Is there a gap in a qutrit chain with the move 10 ↔ 11 ↔ 20?

Each site of an infinite chain has the states |0⟩, |1⟩, |2⟩, and H = Σhᵢ, where hᵢ acts on 2 consecutive sites as P₁ + 2P₂, with orthogonal projectors on
P₁: |10⟩ − 3|11⟩ + |20⟩
P₂: the span of |00⟩, |01⟩, |12⟩
Bound Δ, the infimum of the positive spectrum over all finite defects and domain walls between zero-energy states.

All bounds are rounded outwards (lower ones down, upper ones up). The percentage width comes from the printed bounds, as does the percentage after “at least”, which is rounded down.

Up to period 3, the repeating pattern on which no term acts is 2.

Upper bounds. H maps a finite defect in such patterns only to other shapes and positions of it, and any positive level among these is at least Δ. A search of hundreds of defects for low levels gave these examples:
- …222 021 222…, …222 1021 222… and …222 1121 222… form a closed class, which stays in place. On it 11H = [[23,1,−3], [1,23,−3], [−3,−3,53]]. Here the lowest level is 2.
- …222 0 222…, …222 10 222… and …222 11 222… form a closed class, which stays in place. On it 11H = [[1,1,−3], [1,1,−3], [−3,−3,31]]. Here there is 1 zero mode, and the next level is (33 − √913)/22 ≤ 0.1266.
- …222 000 222… belongs to a closed class of 17 shapes, which stays in place. Here the lowest level is at most 0.07241, a root of 11x³ − 77x² + 116x − 8.

On 3 sites, h₁+h₂ splits the strings on which it acts into connected classes:
000 (and 2 more with this spectrum): 4
002 (and 3 more with this spectrum): 2
010 011 020: [[23,−3,1], [−3,31,−3], [1,−3,1]]/11, characteristic polynomial (x − 2)(11x² − 33x + 2), eigenvalues (33 − √1001)/22, 2, (33 + √1001)/22
100 101 110 111 120 200 201: [[23,0,−3,0,0,1,0], [0,23,0,−3,0,0,1], [−3,0,10,−3,1,−3,0], [0,−3,−3,18,−3,0,−3], [0,0,1,−3,23,0,0], [1,0,−3,0,0,23,0], [0,1,0,−3,0,0,23]]/11, characteristic polynomial (x − 2)²(11x² − 33x + 18)(121x³ − 726x² + 1417x − 894), eigenvalues (33 − 3√33)/22, 1.41, 2 (×2), 2.12, …
102 112 202: [[1,−3,1], [−3,31,−3], [1,−3,1]]/11, characteristic polynomial x(11x² − 33x + 4), eigenvalues 0, (33 − √913)/22, (33 + √913)/22
210 211 220: [[1,−3,1], [−3,9,−3], [1,−3,1]]/11, eigenvalues 0 (×2), 1

Lower bounds. Let εₘ be the least nonzero level of m consecutive terms with open ends. Terms more than 1 apart commute, so their products are ≥ 0, and ‖h‖ ≤ 2. Squaring the block and adding its translates, as Knabe did, then gives Δ ≥ (mεₘ − 2)/(m − 1), which no length below makes positive. More flexibly, a semidefinite program makes Σᵢⱼhᵢhⱼ/(m − |i − j|) − γΣhᵢ/m + Y⊗1 − 1⊗Y ≥ 0 on the block, where Y acts on the excited states of m − 1 terms, within each class of strings that they connect. Over all translates Y cancels and only distant products are missing, so H² ≥ γH and Δ ≥ γ.
m | largest matrix | εₘ ≥ | in the class of | unknowns in Y | γ | seconds
2 | 7 | 0.0618 | 010 | 4 | fails (≈ −0.49) | 0.03
3 | 17 | 0.0618 | 1000 | 45 | 0.0724099 | 0.1
4 | 41 | 0.0618 | 21000 | – | not run | 0.03
5 | 99 | 0.0618 | 021000 | – | not run | 0.1
6 | 239 | 0.0618 | 0221000 | – | not run | 0.3

What mattered at m = 3. Each version of that inequality is limited by a worst block state (uncertified), whose products at distance 0, 1, … add up to about the best γ, in units of its energy. With Y = 0 it has ≈0, 38, 62% of its energy on successive terms, whereas Y forces equal shares.
version | % of its energy in the leading parts of h | products by distance | γ
Y = 0 | P₁: 62, P₂: 38 | 1.380, −1.964, ≈0 | none
no products beyond distance 1 | P₁: 62, P₂: 38 | 1.378, −1.841 | none
full | P₁: 79, P₂: 21 | 1.2070, −1.4711, 0.3365 | 0.0724099

So 0.0724099 ≤ Δ ≤ 0.07241, a width of under 0.001% of the upper bound. The level ε₆ ≤ 0.0619, with ≈0, ≈0, ≈0, ≈0, 33, 67% of its energy on successive terms (averaged over its degenerate states), lies at least 14% below Δ: the ends put it inside the bulk gap.